Uncertainty principles compared for a quadratic-plus-quartic potential in three dimensions

(a) A particle in three dimensions has H = −∇² + V with V = r⁴/4 + 9r² (ħ²/2m = 1). E₀ is its lowest energy. Find which inequalities for the kinetic energy T bound E₀, and how well.
(b) E₀ is its lowest energy with angular momentum ℓ = 1. The rest is as in (a).
(c) E₀ is its lowest energy with angular momentum ℓ = 2. The rest is as in (a).

Bounds are rounded outwards (lower ones down, upper ones up). Gaps and percentages come from the rounded numbers as printed.

(a) The ground state has no node, so work among radial states. Here ∇²ψ = ψ″ + 2ψ′/r, with weight r².

The radial field r^q has divergence (q + 2)r^(q − 1), so Cauchy–Schwarz gives 4T⟨r^(2q)⟩ ≥ (q + 2)²⟨r^(q − 1)⟩². The power means ⟨r^k⟩^(1/k) grow with k.

Hardy, q = −1. T ≥ (1/4)⟨1/r²⟩, so H ≥ U = r⁴/4 + 9r² + 1/(4r²), and
  r²(U − 3) = r⁶/4 + 9r⁴ − 3r² + 1/4 = 9(r² − 1/6)² + r⁶/4 ≥ 0
gives E₀ ≥ 3.

Coulomb, q = 0. With s = 1/⟨1/r⟩, T ≥ 1/s², while ⟨r⁴⟩ ≥ s⁴ and ⟨r²⟩ ≥ s². So ⟨H⟩ ≥ F = s⁴/4 + 9s² + 1/s², and
  s²(F − 6) = s⁶/4 + 9s⁴ − 6s² + 1 = 9(s² − 1/3)² + s⁶/4 ≥ 0
gives E₀ ≥ 6.

Heisenberg, q = 1. With s = √⟨r²⟩, T ≥ 9/(4s²), while ⟨r⁴⟩ ≥ s⁴ and ⟨r²⟩ = s². So ⟨H⟩ ≥ F = s⁴/4 + 9s² + 9/(4s²), and
  s²(F − 9) = s⁶/4 + 9s⁴ − 9s² + 9/4 = 9(s² − 1/2)² + s⁶/4 ≥ 0
gives E₀ ≥ 9.

Upper bound. The mean energy of any trial state is at least E₀. The state ψ = e^(−ar²/2) has ⟨rⁿ⁺²⟩/⟨rⁿ⟩ = (n + 3)/(2a), and kinetic energy 3a/2. So ⟨H⟩ = 3a/2 + 15/(16a²) + 27/(2a), which has a minimum near a = 3.07, and a = 31/10 gives E₀ ≤ 93/20 + 375/3844 + 135/31 = 43737/4805 < 9.1024.

So 9.0000 ≤ E₀ ≤ 9.1024, a gap of 1.1% of the zero-point energy. Numerically (uncertified) E₀ ≈ 9.10165. On the same scale the lower bounds 3.0000, 6.0000 and 9.0000 miss it by 67%, 34% and 1.1%, and the upper by 0.0082%.

(b) Writing ψ = rYf(r), with Y a spherical harmonic, makes f a radial function in 5 dimensions, with ∇²f = f″ + 4f′/r and weight r⁴.

The radial field r^q has divergence (q + 4)r^(q − 1), so Cauchy–Schwarz gives 4T⟨r^(2q)⟩ ≥ (q + 4)²⟨r^(q − 1)⟩².

Hardy, q = −1. T ≥ (9/4)⟨1/r²⟩, so H ≥ U = r⁴/4 + 9r² + 9/(4r²), and
  r²(U − 9) = r⁶/4 + 9r⁴ − 9r² + 9/4 = 9(r² − 1/2)² + r⁶/4 ≥ 0
gives E₀ ≥ 9.

Coulomb, q = 0. With s = 1/⟨1/r⟩, T ≥ 4/s², while ⟨r⁴⟩ ≥ s⁴ and ⟨r²⟩ ≥ s². So ⟨H⟩ ≥ F = s⁴/4 + 9s² + 4/s², and
  s²(F − 12) = s⁶/4 + 9s⁴ − 12s² + 4 = 9(s² − 2/3)² + s⁶/4 ≥ 0
gives E₀ ≥ 12.

Heisenberg, q = 1. With s = √⟨r²⟩, T ≥ 25/(4s²), while ⟨r⁴⟩ ≥ s⁴ and ⟨r²⟩ = s². So ⟨H⟩ ≥ F = s⁴/4 + 9s² + 25/(4s²), and
  s²(F − 15) = s⁶/4 + 9s⁴ − 15s² + 25/4 = 9(s² − 5/6)² + s⁶/4 ≥ 0
gives E₀ ≥ 15.

Upper bound. The state f = e^(−ar²/2) has ⟨rⁿ⁺²⟩/⟨rⁿ⟩ = (n + 5)/(2a), and kinetic energy 5a/2. So ⟨H⟩ = 5a/2 + 35/(16a²) + 45/(2a), which has a minimum near a = 3.09, and a = 25/8 gives E₀ ≤ 125/16 + 28/125 + 36/5 = 30473/2000 = 15.2365.

So 15.0000 ≤ E₀ ≤ 15.2365, a gap of 1.6% of the height above the bottom of the well. Numerically (uncertified) E₀ ≈ 15.23518. On the same scale the lower bounds 9.0000, 12.0000 and 15.0000 miss it by 41%, 21% and 1.5%, and the upper by 0.0087%.

(c) Writing ψ = r²Yf(r), with Y a spherical harmonic, makes f a radial function in 7 dimensions, with ∇²f = f″ + 6f′/r and weight r⁶.

The radial field r^q has divergence (q + 6)r^(q − 1), so Cauchy–Schwarz gives 4T⟨r^(2q)⟩ ≥ (q + 6)²⟨r^(q − 1)⟩².

Hardy, q = −1. T ≥ (25/4)⟨1/r²⟩, so H ≥ U = r⁴/4 + 9r² + 25/(4r²), and
  r²(U − 15) = r⁶/4 + 9r⁴ − 15r² + 25/4 = 9(r² − 5/6)² + r⁶/4 ≥ 0
gives E₀ ≥ 15.

Coulomb, q = 0. With s = 1/⟨1/r⟩, T ≥ 9/s², while ⟨r⁴⟩ ≥ s⁴ and ⟨r²⟩ ≥ s². So ⟨H⟩ ≥ F = s⁴/4 + 9s² + 9/s², and
  s²(F − 18) = s⁶/4 + 9s⁴ − 18s² + 9 = 9(s² − 1)² + s⁶/4 ≥ 0
gives E₀ ≥ 18.

Heisenberg, q = 1. With s = √⟨r²⟩, T ≥ 49/(4s²), while ⟨r⁴⟩ ≥ s⁴ and ⟨r²⟩ = s². So ⟨H⟩ ≥ F = s⁴/4 + 9s² + 49/(4s²), and
  s²(F − 85/4) = s⁶/4 + 9s⁴ − 85s²/4 + 49/4 = (s² − 1)²(s²/4 + 13/4) + (25/4)(s² − 6/5)² ≥ 0
gives E₀ ≥ 85/4 = 21.25.

Upper bound. The state f = e^(−ar²/2) has ⟨rⁿ⁺²⟩/⟨rⁿ⟩ = (n + 7)/(2a), and kinetic energy 7a/2. So ⟨H⟩ = 7a/2 + 63/(16a²) + 63/(2a), which has a minimum near a = 3.12, and a = 25/8 gives E₀ ≤ 175/16 + 252/625 + 252/25 = 21.4207.

So 21.2500 ≤ E₀ ≤ 21.4207, a gap of 0.80% of the height above the bottom of the well. Numerically (uncertified) E₀ ≈ 21.41983. On the same scale the lower bounds 15.0000, 18.0000 and 21.2500 miss it by 30%, 16% and 0.79%, and the upper by 0.0041%.